Cutting a cuboctahedron into fragments: lower bounds in the attractive Hubbard model

The 12 sites have one orbital each, and the 24 bonds are 1–2–3, 4–5, 6–7, 8–9–10, 11–12, 1–3, 1–4, 1–5, 2–6, 2–8, 3–9, 3–10, 4–6, 4–7, 5–10, 5–12, 6–8, 7–11, 7–12, 8–11, 9–11 and 10–12. The Hamiltonian is H = −t Σ hᵢⱼ + U Σ nᵢ↑nᵢ↓, where hᵢⱼ = Σσ (c†ᵢσ cⱼσ + h.c.) hops along a bond. Here t = −1 and U = −4, so energies are in units of |t|.

We bound E₀, the lowest energy of this finite lattice model with 12 electrons, using interacting pieces of at most five sites.

Bounds are rounded outwards (lower ones down, upper ones up, after a tiny safety margin that can shift even round values). Gaps and percentages come from the printed numbers.

From above, the best determinant found gives −33.227 and a Lanczos vector of spin 0 over 853,776 determinants gives E₀ ≤ −35.155, with a hopping energy of −17.6. For a lower bound, put xᵢ = nᵢ − 1 and qᵢ = xᵢ²/2. Since Σxᵢ = 0, the on-site terms equal −4Σqᵢ, and any multiple μΣxᵢ can be subtracted. If H is cut into pieces, E₀ is at least the sum of their lowest eigenvalues, each taken over all electron numbers N and spins S (Anderson's bound).

Start with the connected triples. Each term is shared equally among those of the 56 pieces that contain it. Here μ = 0. Like pieces share a row.

piece | how many | N, S | energy ≥
0.2(h₁₂ + h₁₃ + h₂₃) − (2/7)(q₁ + q₂ + q₃) | 8 | 4, 0 | −1.0543
0.2(h₁₂ + h₁₄) − (2/7)(q₁ + q₂ + q₄) | 48 | 2, 0 or 4, 0 | −0.8404

So E₀ ≥ −8×1.0543 − 48×0.8404 = −48.7736. The pieces' ground states disagree: ⟨q₁⟩ is 0.306 in {1, 2, 4} but 0.371 in {1, 5, 12} (the symmetry-averaged trial state has 0.366). Moving a little of a term to the piece where it contributes the higher energy raises the sum.

The next table tunes the shares, then adds a free-electron piece that spans the whole graph (its minimum is −Σ|one-electron levels|), and then lets overlapping pieces trade terms Sᵢ·Sⱼ, xᵢxⱼ and longer hops that cancel in the sum. Each entry has its own tuned μ.

pieces | how many | sites in each | equal | tuned | free piece | trades | gap/hopping energy | seconds
bonds | 24 | 2 | −61.48 | −61.48 | −42.91 | −42.91 | 44% | 0.07
stars (a site and its neighbours) | 12 | 5 | −40.27 | −38.77 | −38.44 | −37.72 | 15% | 0.7
connected triples | 56 | 3 | −48.78 | −41.18 | −40.25 | −40.25 | 29% | 0.4
triangles and squares | 14 | 3–4 | −43.52 | −40.98 | −40.25 | −39.22 | 23% | 0.4
connected sets of four | 126 | 4 | −46.86 | −40.14 | −39.51 | −38.80 | 21% | 1.2
fused triangles and squares (joined in pairs where they share a bond) | 24 | 5 | −40.35 | −38.92 | −38.63 | −37.92 | 16% | 0.5

For the stars, the three steps remove 29%, 6% and 14% of the equal shares' gap.

Here is a whole certificate on the stars, with the shares from the column “trades” rounded. Here μ = −0.41. Copies are images under the symmetries of H. A piece's slack is its mean in the symmetry-averaged trial state less its bound.

piece | copies | N, S | energy ≥ | slack
0.32(h₁₂ + h₁₃ + h₁₄ + h₁₅) + 0.17(h₂₃ + h₄₅) + 0.07(h₂₄ + h₂₅ + h₃₄ + h₃₅) − 3.28q₁ − 0.18(q₂ + q₃ + q₄ + q₅) + 0.27x₁ + 0.1(x₂ + x₃ + x₄ + x₅) + 0.28(S₁·S₂ + S₁·S₃ + S₁·S₄ + S₁·S₅) − 0.56(S₂·S₃ + S₄·S₅) | 12 | 4, 1 | −2.758 | 0.161
0.19(h₁₂ + h₁₃ + h₁₄ + h₁₅ + h₂₃ + h₂₆ + h₂₈ + h₃₉ + h₃,₁₀ + h₄₅ + h₄₆ + h₄₇ + h₅,₁₀ + h₅,₁₂ + h₆₇ + h₆₈ + h₇,₁₁ + h₇,₁₂ + h₈₉ + h₈,₁₁ + h₉,₁₀ + h₉,₁₁ + h₁₀,₁₂ + h₁₁,₁₂) − 0.14(h₁₆ + h₁,₁₀ + h₂₄ + h₂₉ + h₃₅ + h₃₈ + h₄,₁₂ + h₅₇ + h₆,₁₁ + h₇₈ + h₉,₁₂ + h₁₀,₁₁) − 0.07(h₁₇ + h₁₈ + h₁₉ + h₁,₁₂ + h₂₅ + h₂₇ + h₂,₁₀ + h₂,₁₁ + h₃₄ + h₃₆ + h₃,₁₁ + h₃,₁₂ + h₄₈ + h₄,₁₀ + h₄,₁₁ + h₅₆ + h₅₉ + h₅,₁₁ + h₆₉ + h₆,₁₂ + h₇₉ + h₇,₁₀ + h₈,₁₀ + h₈,₁₂) − 0.26(x₁ + x₂ + x₃ + x₄ + x₅ + x₆ + x₇ + x₈ + x₉ + x₁₀ + x₁₁ + x₁₂) | 1 | free | −4.801 | 0.813

So E₀ ≥ −12×2.758 − 4.801 = −37.897. The slacks of all copies add up to 2.745, which is this certificate's gap up to rounding, and 70% of that lies in the piece on {1, 2, 3, 4, 5} and its images. The best entry in the table of all the cuts gives −37.72 ≤ E₀ ≤ −35.155.